From DQG towards DQG+T1+T2, one inequality at a time: doublet BeAl at 4.9 Å, (5e, 8o)

The bond is stretched from 2.43 to 4.9 Å. H is the Coulomb Hamiltonian of 5 electrons in the 8 natural orbitals of a ²B₁ CASSCF/cc-pVDZ solution, with 6 inner orbitals (4 a₁, 1 b₁, 1 b₂) kept full. This finite model is defined by its integrals in double precision, and its lower bounds say nothing about the continuum.

Orbitals (C2v labels):
1 (a₁): Al 3sσ
2 (a₁): Be 2sσ
3 (b₁): Al 3pπ
4 (a₁): Be 2pσ
5 (b₂), 6 (b₁): Be 2pπ
7 (a₁): Al 3pσ
8 (b₂): Al 3pπ

The determinant Φ with occupations |22100000⟩ and unpaired spins up lies at −256.4413 hartree. E is H's lowest doublet eigenvalue, in millihartree (mEh) from there, and −E will be called the correlation energy. Starting from the DQG lower bound, how much does each short violated inequality of type T1 or T2 buy?

Energy bounds are rounded outwards (lower ones down, upper ones up). The gaps and percentages that follow come from the printed numbers.

⟨H⟩ is linear in the one- and two-electron density matrices (the moments), so its minimum under conditions that every state obeys is a lower bound, here certified in interval arithmetic. The minimizing moments are called the optimum. With annihilators a, occupations n = a†a and their total N, ⟨B†B⟩ ≥ 0 for any linear combination B of monomials aa (D), a†a† (Q) or a†a (G). For aaa (T1) or a†aa (T2), the three-electron terms cancel in ⟨B†B + BB†⟩ ≥ 0. With S_z = S = 1/2, the sum rules are ⟨X(N↑ − 3)⟩ = ⟨X(N↓ − 2)⟩ = ⟨XS₊⟩ = 0 for X = 1 or a†a.

Full CI (252 ²B₁ functions) gives a state Ψ with the leading weights |22100000⟩ 0.861, |20120000⟩ 0.031, |20102000⟩ 0.031, |20100200⟩ 0.030, |02100002⟩ 0.020, |02100020⟩ 0.017 and occupations 1.912, 1.806, 1.000, 0.066, 0.065, 0.064, 0.044, 0.044. Ψ proves E ≤ −68.3995 and is numerically exact, so a lower bound's gap to that is its own slack. DQG gives E ≥ −69.430, a gap of 1.5% of the correlation energy, and DQG+T1+T2 gives E ≥ −68.4038 (0.0063%, in 16 s). Each step below finds a few monomials that expose a violation in the last optimum, imposes the condition on all their combinations (a small block of its matrix), and minimizes again. Progress is given as a share of the way from DQG to DQG+T1+T2. Moments are uncertified, and those of the DQG optimum include the occupations 1.908, 1.805, 0.982, 0.071, 0.068, 0.068, 0.048, 0.052.

Step 1. The optimum violates T2 on orbitals 2 [Be 2sσ], 4 [Be 2pσ] and 8 [Al 3pπ]. Take B₁ = a†₂↓a₈↑a₄↓ and B₂ = a†₄↑a₈↑a₂↑ (braces are anticommutators).
rounded mean of | Ψ | DQG
{B₁†, B₁} = (1−n₂↓)n₄↓n₈↑ + n₂↓(1−n₄↓)(1−n₈↑) = n₂↓ − n₂↓n₄↓ − n₂↓n₈↑ + n₄↓n₈↑ | 0.883 | 0.908
{B₂†, B₂} = n₂↑(1−n₄↑)n₈↑ + (1−n₂↑)n₄↑(1−n₈↑) | 0.052 | 0.020
{B₁†, B₂} = [n₈↑ + (1−n₈↑)]a†₄↑a†₄↓a₂↓a₂↑ = a†₄↑a†₄↓a₂↓a₂↑ | −0.171 | −0.171
In the last column the cross term's size exceeds the Cauchy–Schwarz limit √(0.908×0.020) = 0.135. For B = B₁ + 4B₂, ⟨B†B + BB†⟩ = 0.908 + 16×0.020 − 8×0.171 = −0.140, against 0.347 in Ψ. Then E ≥ −69.424, up by 0.006, and 0.6% of the way.

Step 2. The optimum violates T2 on orbitals 2 [Be 2sσ], 3 [Al 3pπ] and 6 [Be 2pπ]. Take B₁ = a†₆↓a₃↑a₂↑ and B₂ = a†₂↓a₆↑a₃↑.
rounded mean of | Ψ | after step 1
{B₁†, B₁} = n₂↑n₃↑(1−n₆↓) + (1−n₂↑)(1−n₃↑)n₆↓ = n₆↓ + n₂↑n₃↑ − n₂↑n₆↓ − n₃↑n₆↓ | 0.900 | 0.903
{B₂†, B₂} = (1−n₂↓)n₃↑n₆↑ + n₂↓(1−n₃↑)(1−n₆↑) | 0.035 | 0.023
{B₁†, B₂} = [n₃↑ + (1−n₃↑)]a†₂↑a†₂↓a₆↓a₆↑ = a†₂↑a†₂↓a₆↓a₆↑ | −0.170 | −0.170
In the last column the cross term's size exceeds the Cauchy–Schwarz limit √(0.903×0.023) = 0.144. For B = B₁ + 4B₂, ⟨B†B + BB†⟩ = 0.903 + 16×0.023 − 8×0.170 = −0.089, against 0.100 in Ψ. Then E ≥ −69.398, up by 0.026, and 3.1% of the way.

Step 3. The optimum violates T2 on orbitals 1 [Al 3sσ], 2 [Be 2sσ] and 7 [Al 3pσ]. Take B₁ = a†₂↓a₇↑a₁↑ and B₂ = a†₁↓a₂↑a₁↑.
rounded mean of | Ψ | after step 2
{B₁†, B₁} = n₁↑(1−n₂↓)n₇↑ + (1−n₁↑)n₂↓(1−n₇↑) = n₂↓ − n₁↑n₂↓ + n₁↑n₇↑ − n₂↓n₇↑ | 0.021 | 0.006
{B₂†, B₂} = n₁↑(1−n₁↓)n₂↑ + (1−n₁↑)n₁↓(1−n₂↑) | 0.004 | 0.006
{B₁†, B₂} = [n₁↑ + (1−n₁↑)]a†₁↓a†₇↑a₂↓a₂↑ = a†₁↓a†₇↑a₂↓a₂↑ | 0.000 | −0.012
In the last column the cross term's size exceeds the Cauchy–Schwarz limit √(0.006×0.006) = 0.006. For B = B₁ + B₂, ⟨B†B + BB†⟩ = 0.006 + 0.006 − 2×0.012 = −0.012, against 0.025 in Ψ. Then E ≥ −69.396, up by 0.002, and 3.3% of the way.

Step 4. The optimum violates T2 on orbitals 3 [Al 3pπ] and 5 [Be 2pπ]. For B = a†₅↓a₅↑a₃↑, {B†, B} = n₃↑n₅↑(1−n₅↓) + (1−n₃↑)(1−n₅↑)n₅↓ = n₅↓ + n₃↑n₅↑ − n₃↑n₅↓ − n₅↑n₅↓ has the rounded mean 0.000 in Ψ, but −0.004 in that optimum. Then E ≥ −69.368, up by 0.028, and 6.0% of the way.

Step 5. The optimum violates T2 on orbitals 3 [Al 3pπ] and 4 [Be 2pσ]. For B = a†₄↓a₄↑a₃↑, {B†, B} = n₃↑n₄↑(1−n₄↓) + (1−n₃↑)(1−n₄↑)n₄↓ = n₄↓ + n₃↑n₄↑ − n₃↑n₄↓ − n₄↑n₄↓ has the mean 0.001 in Ψ, but −0.004 in that optimum. Then E ≥ −69.355, up by 0.013, and 7.3% of the way.

Step 6. The optimum violates T2 on orbitals 2 [Be 2sσ], 4 [Be 2pσ] and 8 [Al 3pπ]. Take B₁ = a†₂↑a₈↑a₄↑ and B₂ = a†₄↓a₈↑a₂↓.
rounded mean of | Ψ | after step 5
{B₁†, B₁} = (1−n₂↑)n₄↑n₈↑ + n₂↑(1−n₄↑)(1−n₈↑) = n₂↑ − n₂↑n₄↑ − n₂↑n₈↑ + n₄↑n₈↑ | 0.883 | 0.904
{B₂†, B₂} = n₂↓(1−n₄↓)n₈↑ + (1−n₂↓)n₄↓(1−n₈↑) | 0.052 | 0.028
{B₁†, B₂} = [n₈↑ + (1−n₈↑)]a†₄↑a†₄↓a₂↓a₂↑ = a†₄↑a†₄↓a₂↓a₂↑ | −0.171 | −0.171
In the last column the cross term's size exceeds the Cauchy–Schwarz limit √(0.904×0.028) = 0.159. For B = B₁ + 5B₂, ⟨B†B + BB†⟩ = 0.904 + 25×0.028 − 10×0.171 = −0.106, against 0.473 in Ψ. Then E ≥ −69.355, with no visible gain.

Step 7. The optimum violates T2 on orbitals 3 [Al 3pπ] and 6 [Be 2pπ]. For B = a†₆↓a₆↑a₃↑, {B†, B} = n₃↑n₆↑(1−n₆↓) + (1−n₃↑)(1−n₆↑)n₆↓ = n₆↓ + n₃↑n₆↑ − n₃↑n₆↓ − n₆↑n₆↓ has the rounded mean 0.000 in Ψ, but −0.003 in that optimum. Then E ≥ −69.338, up by 0.017, and 9.0% of the way.

Step 8. The optimum violates T2 on orbitals 2 [Be 2sσ] and 3 [Al 3pπ]. For B = a†₂↓a₃↑a₂↑, {B†, B} = n₂↑(1−n₂↓)n₃↑ + (1−n₂↑)n₂↓(1−n₃↑) = n₂↓ − n₂↑n₂↓ + n₂↑n₃↑ − n₂↓n₃↑ has the rounded mean 0.000 in Ψ, but −0.004 in that optimum. Then E ≥ −69.317, up by 0.021, and 11% of the way.

Some later steps, taken in the same way:
step | type | the block's lowest eigenvalue | E ≥ | of the way | gap over −E
10 | T2 | −0.0018 | −69.284 | 14% | 1.3%
15 | T2 | −0.0021 | −69.190 | 23% | 1.2%
20 | T2 | −0.0024 | −69.179 | 24% | 1.1%
30 | T2 | −0.00078 | −69.120 | 30% | 1.1%
40 | T2 | −0.00072 | −69.111 | 31% | 1.0%

At step 10, withdrawing the block of step 1, 2, 3, 4, 5, 6, 7 or 8 would cost 0.002, 0.014, 0.002, 0.032, 0.025, under 0.001, 0.026 or 0.015 mEh. After step 40, the whole matrices still have an eigenvalue of −0.0042 in T1 and −0.018 in T2.